Ising complete graph of seven spins with a mode that reaches three spins

With Pauli matrices X, Y, Z, and no cut-off on the quanta, whose energy is the unit,
H = h + a†a + gV(a + a†), g = 0.6,
h = 0.25(X₁ + X₂ + X₃ + X₄ + X₅ + X₆ + X₇) + Z₁Z₂ + Z₁Z₃ + Z₁Z₄ + Z₁Z₅ + Z₁Z₆ + Z₁Z₇ + Z₂Z₃ + Z₂Z₄ + Z₂Z₅ + Z₂Z₆ + Z₂Z₇ + Z₃Z₄ + Z₃Z₅ + Z₃Z₆ + Z₃Z₇ + Z₄Z₅ + Z₄Z₆ + Z₄Z₇ + Z₅Z₆ + Z₅Z₇ + Z₆Z₇,
V = X₂ + X₃ + X₄.
Enclose the lowest energy E.

Bounds are rounded outwards (lower ones down, upper ones up). Gaps come from the printed numbers.

h has the lowest level −4.183. With |A|² = A†A, dropping |a + gV|² leaves h − 0.36V² ≥ −7.018, where
V² = 3 + 2(X₂X₃ + X₂X₄ + X₃X₄).
The bound ignores the commutators
C = [h, V] = 2i(Z₁Y₂ + Z₁Y₃ + Z₁Y₄ + Y₂Z₃ + Z₂Y₃ + Y₂Z₄ + Z₂Y₄ + Y₂Z₅ + Y₂Z₆ + Y₂Z₇ + Y₃Z₄ + Z₃Y₄ + Y₃Z₅ + Y₃Z₆ + Y₃Z₇ + Y₄Z₅ + Y₄Z₆ + Y₄Z₇),
D = [V, C] = −4(Z₁Z₂ + Z₁Z₃ + Z₁Z₄ + Z₂Z₅ + Z₂Z₆ + Z₂Z₇ + Z₃Z₅ + Z₃Z₆ + Z₃Z₇ + Z₄Z₅ + Z₄Z₆ + Z₄Z₇) + 8(Y₂Y₃ − Z₂Z₃ + Y₂Y₄ − Z₂Z₄ + Y₃Y₄ − Z₃Z₄),
C†C = 72 + 16(Z₁Z₂ + Z₁Z₃ + Z₁Z₄ + Z₂Z₅ + Z₂Z₆ + Z₂Z₇ + Z₃Z₅ + Z₃Z₆ + Z₃Z₇ + Z₄Z₅ + Z₄Z₆ + Z₄Z₇) + 24(Z₁Z₅ + Z₁Z₆ + Z₁Z₇ + Z₅Z₆ + Z₅Z₇ + Z₆Z₇) + 8(X₂X₃ + Z₂Z₃ + X₂X₄ + Z₂Z₄ + X₃X₄ + Z₃Z₄) + 40(Y₂Y₃ + Y₂Y₄ + Y₃Y₄) + 16(Z₁Y₂Y₃Z₄ + Z₁Y₂Z₃Y₄ + Z₁Z₂Y₃Y₄ + Z₁Y₂Y₃Z₅ + Z₁Y₂Y₃Z₆ + Z₁Y₂Y₃Z₇ + Z₁Y₂Y₄Z₅ + Z₁Y₂Y₄Z₆ + Z₁Y₂Y₄Z₇ + Z₁Y₃Y₄Z₅ + Z₁Y₃Y₄Z₆ + Z₁Y₃Y₄Z₇ + Y₂Y₃Z₄Z₅ + Y₂Z₃Y₄Z₅ + Z₂Y₃Y₄Z₅ + Y₂Y₃Z₄Z₆ + Y₂Z₃Y₄Z₆ + Z₂Y₃Y₄Z₆ + Y₂Y₃Z₄Z₇ + Y₂Z₃Y₄Z₇ + Z₂Y₃Y₄Z₇ + Y₂Y₃Z₅Z₆ + Y₂Y₃Z₅Z₇ + Y₂Y₃Z₆Z₇ + Y₂Y₄Z₅Z₆ + Y₂Y₄Z₅Z₇ + Y₂Y₄Z₆Z₇ + Y₃Y₄Z₅Z₆ + Y₃Y₄Z₅Z₇ + Y₃Y₄Z₆Z₇).

Eigenstates have ⟨[H, Va]⟩ = ⟨(C − V)a − gV²⟩ = 0. Adding cg times this and its adjoint turns the square into |a + g(1 − c)V − gcC|², and leaves h − g²[(1 + c²)V² − c(1 − c)D + c²C†C]. Its lowest level, a lower bound on E for any c, is at least −6.920 at c = 0.02, −6.883 at 0.03, −6.834 at 0.05, −6.848 at 0.1 and −7.064 at 0.15 (near the best of eleven values tried, 50 ms in all). For c = 0.05 the operator is
h − 0.3609V² + 0.0171D − 0.0009C†C.

The adiabatic bound works with the coordinate q = (a + a†)/2 instead. The zero-point energy of an oscillator of frequency κ gives a†a ≥ (1 − κ²)q² − (1 − κ)/2, and what is left can be minimized at each q. The lowest level of h + 1.2qV is concave in q, so it lies above its chords, and its slope is at most 3.6 in size. At q = −2.4, −2, …, 2.4 it is at least −10.638, −9.261, −7.903, −6.578, −5.306, −4.138, −4.183, −5.358, −6.632, −7.959, −9.318, −10.696, −12.088. With κ = 0.1 the worst piece is −3.806 − 3.445q + 0.99q² − 0.45, at q ≈ 1.740, so E ≥ −7.253. A finer and wider grid gives −7.251 at κ = 0.1, and a coherent state at q = 1.7 gives E ≤ −6.770.

Ritz gives −5.253 with 1 quantum, −5.865 with 2, −6.477 with 4, −6.769 with 8 and −6.7837163 with 16. From below, E ≥ x if every 128×128 pivot Fₙ = h + n − x − (n + 1)g²VFₙ₊₁⁻¹V is positive, where a completed square shows Fₙ ≥ n/2 for large n. With that and Ritz at 31 quanta, E is in [−6.7837167, −6.7837166] (0.6 s). Relative to the shift from h's level (≈ 2.60) the gaps are 9.0% (square), 1.9% (commutator) and 18% (adiabatic).

uncertified means | h | V² | D | C†C
lowest level at c = 0 | −4.05 | 8.25 | 15.90 | 51.89
at c = 0.05 | −3.94 | 8.45 | 11.87 | 51.80
Ritz state, with ⟨a†a⟩ ≈ 2.9 | −3.83 | 8.57 | 9.30 | 54.54

As g varies, with the lower bounds on the left:
g | square | commutator (c) | adiabatic (κ) | E | coherent state
0.15 | −4.348 | −4.322 (0.1) | −4.574 (0.65) | [−4.312, −4.311] | −4.303
0.3 | −4.857 | −4.762 (0.1) | −5.127 (0.35) | [−4.735, −4.734] | −4.717
0.45 | −5.739 | −5.574 (0.1) | −5.982 (0.15) | [−5.539, −5.538] | −5.520
0.6 | −7.018 | −6.834 (0.05) | −7.251 (0.1) | [−6.784, −6.783] | −6.770
0.9 | −10.833 | −10.656 (0.05) | −11.113 (0.05) | [−10.625, −10.624] | −10.617
1.2 | −16.349 | −16.214 (0.03) | −16.692 (0) | [−16.194, −16.193] | −16.185